Ground-space overlaps and the gap of a qubit chain with a matrix-product ground state

On an infinite chain with the states |0⟩, |1⟩, Ω has amplitudes ⋯A(s₁)A(s₂)⋯, where
A(0) = [[1,0,2], [0,−1,0], [1,0,1]]
A(1) = [[0,1,0], [−1,0,2], [0,2,0]]
In H = Σhᵢ, each h projects 4 adjacent sites on the kernel of their density matrix in Ω. Bound the bulk gap Δ.

All bounds are rounded outwards (lower ones down, upper ones up). Percentages come from the printed bounds.

The entries of A(s₁)A(s₂)A(s₃)A(s₄) give the 4-site states that occur in Ω:
(1,1): 17|0000⟩ − 11|0011⟩ + 5|0101⟩ + 5|0110⟩ − |1001⟩ − |1010⟩ + |1100⟩ − 3|1111⟩
(1,2): 27|0001⟩ − 11|0010⟩ + 5|0100⟩ + 15|0111⟩ − |1000⟩ − 3|1011⟩ + |1101⟩ − 3|1110⟩
(1,3): 24|0000⟩ + 22|0011⟩ − 10|0101⟩ + 2|1001⟩ + 2|1100⟩ + 6|1111⟩
(2,1): |0001⟩ + |0010⟩ − |0100⟩ + 3|0111⟩ + 3|1000⟩ − |1011⟩ + 3|1101⟩ + 3|1110⟩
(2,2): |0000⟩ + 3|0011⟩ − |0101⟩ + 3|0110⟩ + 5|1001⟩ − |1010⟩ + 3|1100⟩ + 9|1111⟩
(2,3): −2|0001⟩ − 2|0100⟩ − 6|0111⟩ + 4|1000⟩ + 2|1011⟩ − 6|1101⟩
(3,1): 12|0000⟩ − 8|0011⟩ + 3|0101⟩ + 3|0110⟩ − 2|1001⟩ − 2|1010⟩ + 2|1100⟩ − 6|1111⟩
(3,2): 19|0001⟩ − 8|0010⟩ + 3|0100⟩ + 9|0111⟩ − 2|1000⟩ − 6|1011⟩ + 2|1101⟩ − 6|1110⟩
(3,3): 17|0000⟩ + 16|0011⟩ − 6|0101⟩ + 4|1001⟩ + 4|1100⟩ + 12|1111⟩
They span 9 of 16 dimensions. Products of length 4 span all 3×3 matrices and 6 sites have exactly 9 zero-energy states. So on any longer stretch those differ only by their end indices, and Ω is the infinite chain's only one.

Lower bounds. Let εₘ be the least nonzero level of m consecutive terms with open ends. Terms more than 3 apart commute, so their products are ≥ 0, and ‖h‖ ≤ 1. Squaring the block and adding its translates, as Knabe did, then gives Δ ≥ (mεₘ − 3²)/(m − 3), which no length below makes positive. A semidefinite program also finds a γ for which H² − γH splits into positive m-term pieces and positive distant products, so Δ ≥ γ.
m | largest matrix | εₘ ≥ | unknowns in the program | γ | seconds
4 | 64 | 0.0766 | 784 | fails (≈ −0.27) | 0.3
5 | 128 | 0.0890 | 3600 | 0.0373 | 11
6 | 256 | 0.1005 | – | not run | 0.09
7 | 512 | 0.0975 | – | not run | 0.5
8 | 1024 | 0.0952 | – | not run | 3

The transfer map E(X) = ΣA(s)XA(s)ᵀ is [[1,2,1,2,4], [1,1,2,2,2], [1,−2,1,−2,4], [1,2,2,1,2], [1,1,4,1,1]] on X₁₁,X₁₃,X₂₂,X₃₁,X₃₃ and [[−1,−1,2,−2], [−1,−1,−2,2], [−2,−1,−1,4], [−1,−2,4,−1]] on X₁₂,X₂₁,X₂₃,X₃₂. From (x + 4)(x + 2)(x + 1)²(x − 3)(x − 6)(x³ − 9x − 4) = 0 its top eigenvalue is λ = 6, with left eigenvector L = diag(3, 7, 8) and right R = [[21,0,15], [0,1,0], [15,0,11]]. The next in modulus is −4, so the correlation length is 2.47.

Inner products of n-site ground states are entries of Eⁿ, here block by block:
E²: [[10,10,26,10,20], [8,5,17,4,20], [2,−2,10,−2,4], [8,4,17,5,20], [8,−2,13,−2,25]]; [[0,4,−10,10], [4,0,10,−10], [1,−4,15,−6], [−4,1,−6,15]]
E³: [[76,18,156,18,204], [54,15,123,16,138], [12,−18,20,−18,44], [54,16,123,15,138], [42,9,113,9,101]]; [[6,−14,42,−42], [−14,6,−42,42], [−21,0,−29,56], [0,−21,56,−29]]
They fix δ = ‖G_XY G_YZ − G_XYZ‖, where G projects on the zero-energy states of adjacent stretches X, Y, Z. Following Fannes, Nachtergaele and Werner, cover the chain by blocks XY of m terms, s = |X| = |Z| sites apart. Each is at least εₘ(1 − G), and those projectors add up to an operator with gap at least 1 − 2δ. Averaging over the s placements gives Δ ≥ (s/m)εₘ(1 − 2δ):
4+3+4 sites: δ ≤ 0.665, no bound
4+4+4 sites: δ ≤ 0.501, no bound
5+4+5 sites: δ ≤ 0.457, Δ ≥ (5/6)·0.1005·0.086 ≥ 0.00720
5+5+5 sites: δ ≤ 0.328, Δ ≥ (5/7)·0.0975·0.344 ≥ 0.0239
6+5+6 sites: δ ≤ 0.311, Δ ≥ (6/8)·0.0952·0.378 ≥ 0.0269
Nachtergaele's martingale method instead sorts an excitation by the leftmost site Z at which it leaves the ground space. If YZ has n sites and m terms, X is infinite and δ√n < 1, then Δ ≥ εₘ(1 − δ√n)²/m:
∞+6+1 sites: δ ≤ 0.293, δ√7 ≤ 0.776, Δ ≥ 0.0766·0.224²/4 ≥ 0.000960
∞+7+1 sites: δ ≤ 0.2, δ√8 ≤ 0.566, Δ ≥ 0.0890·0.434²/5 ≥ 0.00335
∞+8+1 sites: δ ≤ 0.138, δ√9 ≤ 0.414, Δ ≥ 0.1005·0.586²/6 ≥ 0.00575
∞+9+1 sites: δ ≤ 0.0921, δ√10 ≤ 0.292, Δ ≥ 0.0975·0.708²/7 ≥ 0.00698
∞+10+1 sites: δ ≤ 0.0622, δ√11 ≤ 0.207, Δ ≥ 0.0952·0.793²/8 ≥ 0.00748

One site has density matrix [[439,0], [0,35]]/474. A single mode Σₓe^(ikx)(Oₓ − ⟨O⟩)Ω is orthogonal to Ω, so Δ is at most its energy f/S, where f and S are the Fourier sums over all x of ⟨O₀†HOₓ⟩ and of the connected Cₓ = ⟨O₀†Oₓ⟩. Cₓ and S come from unrounded values. Leaving out each O that repeats a bound:
O | ⟨O⟩ | C₀, C₁, C₂ | f | k | S | Δ ≤
|0⟩⟨0| | 439/474 | 0.0684, 0.0364, 0.0183 | 0.0666 + 0.0162 cos k − 0.00168 cos 2k + 0.000295 cos 3k | 0 | 0.221 | 0.369
|0⟩⟨1| | 0 | 35/474, −7/316, 119/4266 | 0.10234 + 0.044653 cos k + 0.0041790 cos 2k − 0.017175 cos 3k | π | 0.33490 | 0.237
|1⟩⟨0| | 0 | 439/474, −7/316, 119/4266 | 1.826 + 1.199 cos k − 0.3231 cos 2k − 0.1712 cos 3k | π | 1.187 | 0.401
Optimizing a plane wave of one tensor that replaces the A's on 1, 2, 3, 4, 5, 6 sites (9, 18, 36, 72, 144, 288 parameters, 0.6 s) gives Δ ≤ 0.127, 0.125, 0.124, 0.123, 0.123, 0.122 at k = π.

So 0.0373 ≤ Δ ≤ 0.122, a width of 69% of the upper bound. Overlapping blocks reach 22% of the upper bound, and the martingale method 6.1%.